C₂¹¹⁺ at a bond length of 2, lowest πg state: a moment bootstrap for the energy, and which identities to add

An electron moves around two fixed nuclei on the z axis: A, of charge 6, at z = −1, and B, of charge 6, at z = 1. Its distances are a from A and b from B. E is the lowest level with angular momentum 1 about the z axis that is odd in z. In atomic units, without the constant Coulomb energy between A and B,
  H = −∇²/2 + V, with V = −6/a − 6/b.
A large variational calculation gives E ≈ −7.22791 (computed), and the continuum for this symmetry starts at 0. The task is to prove a lower bound without a basis set.

The configurations are |a − b| ≤ 2 ≤ a + b. Let c = (a² + b² − 4)/(2ab), the cosine of the angle between the directions to A and B. Also z = (a² − b²)/4. The lowest state is unique and has no nodes beyond those that its symmetry forces, so it is χ times a function of a and b that is symmetric in a and b, where χ = (x + iy)z. As ∇²χ = 0, ∇²(χf) = χΔf, where Δf = ∇²f + 2∇χ·∇f/χ. Then
  |∇a|² = 1, |∇b|² = 1, ∇a·∇b = c, Δa = 2/(az) + 6/a, Δb = 6/b − 2/(bz).

Let ψ be the lowest state, ⟨X⟩ the mean of X with weight |ψ|², and g = ∇ ln(ψ/χ). For any function f, ⟨f(H − E)⟩ = 0, which after integrating by parts reads
  ⟨f|g|²/2 + f(V − E) − Δf/4⟩ = 0.
For any vector field Y, integrating by parts gives
  ⟨Y·g + div Y/2⟩ = 0,
where div includes the weight |χ|², so that div(h∇v) = ∇h·∇v + hΔv. Here Y and ∇f must stay bounded near the charges, have no jumps, and grow at most like a power, so that no boundary term is left. The bootstrap keeps a few of these identities, forgets that they come from a wave function, and allows any probability distribution of the configuration and of g that satisfies them. The bound is the lowest energy of any allowed distribution. An identity that this distribution already satisfies can't improve it alone. One that it violates may not either, if other distributions tie with it. To prove a bound, add the identities with multipliers, so that f and Y become sums. Completing the square in g gives
  ⟨f(V − E) − Δf/4 + div Y/2 − |Y|²/(2f)⟩ ≤ 0, provided that f ≥ 0.
So if the function in these brackets is nowhere negative with E₀ in place of E, then (E − E₀)⟨f⟩ ≥ 0, and E ≥ E₀. “Proved” means that this was verified rigorously for all configurations by Bernstein subdivision. Proved bounds are rounded down, and the gaps and their percentages come from the bounds and E as printed. Limits are for ε → 0⁺, and a vanishing probability can still add to a mean that is large there. The distributions are rounded, so they meet even the kept identities only to within about 3% of their terms.

Each round scans a list of 16 simple identities for single additions, taking each f with its matching Y. It also looks for groups, by adding all the identities up to some degree and, if they gain, dropping the least useful in turn. It sets aside additions that gain too little, are numerically doubtful, or would bring more than 6 new identities or 17 in all. Of the rest it keeps the one with the largest estimate of ln(old gap/new gap)/(n + 1), even if another has a better bound. Here n is the number of identities added, and the gap is to the computed E. Any other additions shown are picked afterwards, and only if their bounds are worse and don't nearly tie. The tests on the distributions also come afterwards, and play no part in the choice.

Start with (1) and (2):
  (1) f = 1: ⟨|g|²⟩/2 − 6⟨1/a⟩ − 6⟨1/b⟩ − E = 0.
  (2) Y = ∇a + ∇b: ⟨∇a·g⟩ + ⟨∇b·g⟩ + ⟨1/(az)⟩ − ⟨1/(bz)⟩ + 3⟨1/a⟩ + 3⟨1/b⟩ = 0.
With f = 1 and Y = 3∇a + 3∇b, E ≥ −18 is proved, which leaves a gap of 11 to the computed E.
The allowed distribution with the lowest energy is about this one (computed), which no wave function has:
  probability 1 at a = 1/ε + 2, b = 1/ε (far away, on the axis, on the side of B), with g = −3∇a − 3∇b
  probability 6ε at a = 2 + ε, b = ε (at B), with g = −3∇a − 3∇b

Round 1. Some of the candidate identities, tested on this distribution with E = −18:
  (3) f = a + b: ⟨(a + b)|g|²⟩/2 − ⟨1/(az)⟩/2 + ⟨1/(bz)⟩/2 − 3⟨1/a⟩/2 − 3⟨1/b⟩/2 − 12 − 6⟨a/b⟩ − 6⟨b/a⟩ − E⟨a + b⟩ = 0.
    Here the left side tends to +∞.
  (4) f = a²b + ab²: ⟨(a²b + ab²)|g|²⟩/2 + ⟨a²/(bz)⟩/2 + ⟨a/z⟩ − ⟨b²/(az)⟩/2 − ⟨b/z⟩ − 3⟨a²/b⟩/2 − 7⟨a⟩/2 − 3⟨b²/a⟩/2 − 7⟨b⟩/2 − 6⟨a²⟩ − 12⟨ab⟩ − ⟨ac⟩ − 6⟨b²⟩ − ⟨bc⟩ − E⟨a²b + ab²⟩ = 0.
    Here the left side tends to +∞.
  (5) Y = a²b∇b + ab²∇a: ⟨ab²∇a·g⟩ + ⟨a²b∇b·g⟩ − ⟨a²/z⟩ + ⟨b²/z⟩ + 7⟨a²⟩/2 + 7⟨b²⟩/2 + 2⟨abc⟩ = 0.
    Here the left side tends to −∞.
  (6) Y = a²b∇a + ab²∇b: ⟨a²b∇a·g⟩ + ⟨ab²∇b·g⟩ + 8⟨ab⟩ + ⟨a²c⟩/2 + ⟨b²c⟩/2 = 0.
    Here the left side tends to −∞.
  (7) f = ab: ⟨ab|g|²⟩/2 + ⟨a/(bz)⟩/2 − ⟨b/(az)⟩/2 − 3⟨a/b⟩/2 − 3⟨b/a⟩/2 − 6⟨a⟩ − 6⟨b⟩ − ⟨c⟩/2 − E⟨ab⟩ = 0.
    Here the left side tends to +∞.
  (8) Y = ab∇a + ab∇b: ⟨ab∇a·g⟩ + ⟨ab∇b·g⟩ − ⟨a/z⟩ + ⟨b/z⟩ + ⟨a(7 + c)⟩/2 + ⟨b(7 + c)⟩/2 = 0.
    Here the left side tends to −∞.
  (9) Y = a∇b + b∇a: ⟨b∇a·g⟩ + ⟨a∇b·g⟩ − ⟨a/(bz)⟩ + ⟨b/(az)⟩ + 3⟨a/b⟩ + 3⟨b/a⟩ + ⟨c⟩ = 0.
    Here the left side tends to −∞.
Adding identities to those kept so far would give (computed):
  (4), (5) and (6): E ≥ −9.2
  (7) and (8): E ≥ −13.6
  (3) and (9): E ≥ −7.5
Keep (3) and (9). Leaving one of them out would give, for example (computed):
  (3) alone: E ≥ −13.4
With f = 1 + 6.8a + 6.8b and Y = (15.5 + 20b)∇a + (15.5 + 20a)∇b, E ≥ −7.52 is proved, which leaves a gap of 0.29.
The allowed distribution with the lowest energy is about this one (computed), which no wave function has:
  probability 0.68 at a = 2.51, b = 0.61 (on the side of B), with g = −1.25∇a − 2.96∇b
  probability 0.32 at a = 1.485, b = 0.515 (between A and B, on the side of B), with g = −1.77∇a − 3.1∇b

Round 2. Some of the candidate identities, tested on this distribution with E = −7.52:
  (4) as above.
    Here the left side is 27.7 + 3.8 + 2.1 − 0.09 − 0.6 − 12.6 − 7.6 − 0.2 − 2.0 − 29.9 − 15.4 − 1.0 − 2.0 − 0.2 + 28.1 ≈ −9.9.
  (5) as above.
    Here the left side is −2.3 − 11.1 − 4.3 + 0.3 + 17.5 + 1.2 + 1.3 ≈ 2.6.
  (6) as above.
    Here the left side is −9.5 − 2.7 + 10.3 + 1.5 + 0.07 ≈ −0.3.
  (10) f = a² + b²: ⟨(a² + b²)|g|²⟩/2 − 7 − 6⟨a²/b⟩ − 6⟨a⟩ − 6⟨b²/a⟩ − 6⟨b⟩ − E⟨a² + b²⟩ = 0.
    Here the left side is 38.8 − 7.0 − 50.4 − 13.1 − 0.9 − 3.5 + 40.1 ≈ 4.0.
  (11) Y = a²∇b + b²∇a: ⟨b²∇a·g⟩ + ⟨a²∇b·g⟩ − ⟨a²/(bz)⟩ + ⟨b²/(az)⟩ + 3⟨a²/b⟩ + 3⟨b²/a⟩ + ⟨ac⟩ + ⟨bc⟩ = 0.
    Here the left side is −0.9 − 18.3 − 7.6 + 0.2 + 25.2 + 0.5 + 1.0 + 0.2 ≈ 0.3.
  (12) Y = a²∇a + b²∇b: ⟨a²∇a·g⟩ + ⟨b²∇b·g⟩ + ⟨a/z⟩ − ⟨b/z⟩ + 4⟨a⟩ + 4⟨b⟩ = 0.
    Here the left side is −15.5 − 1.1 + 2.1 − 0.6 + 8.7 + 2.3 ≈ −4.1.
  (7) as above.
    Here the left side is 9.0 + 1.9 − 0.2 − 5.6 − 0.4 − 13.1 − 3.5 − 0.1 + 9.7 ≈ −2.3.
  (8) as above.
    Here the left side is −3.67 − 4.54 − 2.13 + 0.62 + 8.14 + 2.13 ≈ 0.55.
  (13) Y = a∇a + b∇b: ⟨a∇a·g⟩ + ⟨b∇b·g⟩ + 7 = 0.
    Here the left side is −5.91 − 1.90 + 7.00 ≈ −0.81.
Adding identities to those kept so far would give (computed):
  (4), (5) and (6): E ≥ −7.288
  (10), (11) and (12): E ≥ −7.299
  (7) and (8): no gain (meaning under about 1% of what is left to gain)
  (13): E ≥ −7.365
Keep (4), (5) and (6). Leaving one of them out would give, for example (computed):
  (4) and (5) alone: no gain
  (4) and (6) alone: no gain
With f = 1 + 0.644a + 0.644b and Y = (2.927 + 2.13b − 0.25a²b + 0.25ab²)∇a + (2.927 + 2.13a + 0.25a²b − 0.25ab²)∇b, E ≥ −7.289 is proved, which leaves a gap of 0.061.

Round 3. Adding identities to those kept so far would give (computed):
  (7) and (8): E ≥ −7.261
  (11): E ≥ −7.279
  (13): no gain
Keep (7) and (8). Leaving one of them out would give, for example (computed):
  (8) alone: E ≥ −7.280
  (7) alone: E ≥ −7.272
With f = 1 + 1.877a + 1.877b − 1.3ab + 0.126a²b + 0.126ab² and Y = (5.472 + 4.39b − 1.6ab + 0.2a²b + 0.2ab²)∇a + (5.472 + 4.39a − 1.6ab + 0.2a²b + 0.2ab²)∇b, E ≥ −7.262 is proved, which leaves a gap of 0.034.

Round 4. Adding identities to those kept so far would give (computed):
  (12): E ≥ −7.260
  (13): E ≥ −7.258
  (11): E ≥ −7.246
Keep (11). With f = 1 + 1.476a + 1.476b − 1.2ab + 0.063a²b + 0.063ab² and Y = (4.883 + 2.72b − 1.6ab + 0.3b² + 0.193a²b − 0.08ab²)∇a + (4.883 + 2.72a + 0.3a² − 1.6ab − 0.08a²b + 0.193ab²)∇b, E ≥ −7.2468 is proved, which leaves a gap of 0.019.

Round 5. Some of the candidate identities:
  (14) Y = a³∇a + b³∇b: ⟨a³∇a·g⟩ + ⟨b³∇b·g⟩ + ⟨a²/z⟩ − ⟨b²/z⟩ + 9⟨a²⟩/2 + 9⟨b²⟩/2 = 0.
  (15) Y = a³∇b + b³∇a: ⟨b³∇a·g⟩ + ⟨a³∇b·g⟩ − ⟨a³/(bz)⟩ + ⟨b³/(az)⟩ + 3⟨a³/b⟩ + 3⟨b³/a⟩ + 3⟨a²c⟩/2 + 3⟨b²c⟩/2 = 0.
Adding identities to those kept so far would give (computed):
  (14): E ≥ −7.2434
  (12): E ≥ −7.2424
  (13): E ≥ −7.2426
  (10) and (12): E ≥ −7.2418
  (15): E ≥ −7.2415
Keep (15). With f = 1 + 1.5181a + 1.5181b − 1.26ab + 0.072a²b + 0.072ab² and Y = (5.092 + 2.27b − 1.6ab + 0.65b² + 0.215a²b − 0.11ab² − 0.06b³)∇a + (5.092 + 2.27a + 0.65a² − 1.6ab − 0.06a³ − 0.11a²b + 0.215ab²)∇b, E ≥ −7.242 is proved, which leaves a gap of 0.014.
One more round was tried, but did not end in a better proved bound.

With 11 identities, the gap is 0.13% of the first one, and 0.19% of the binding energy.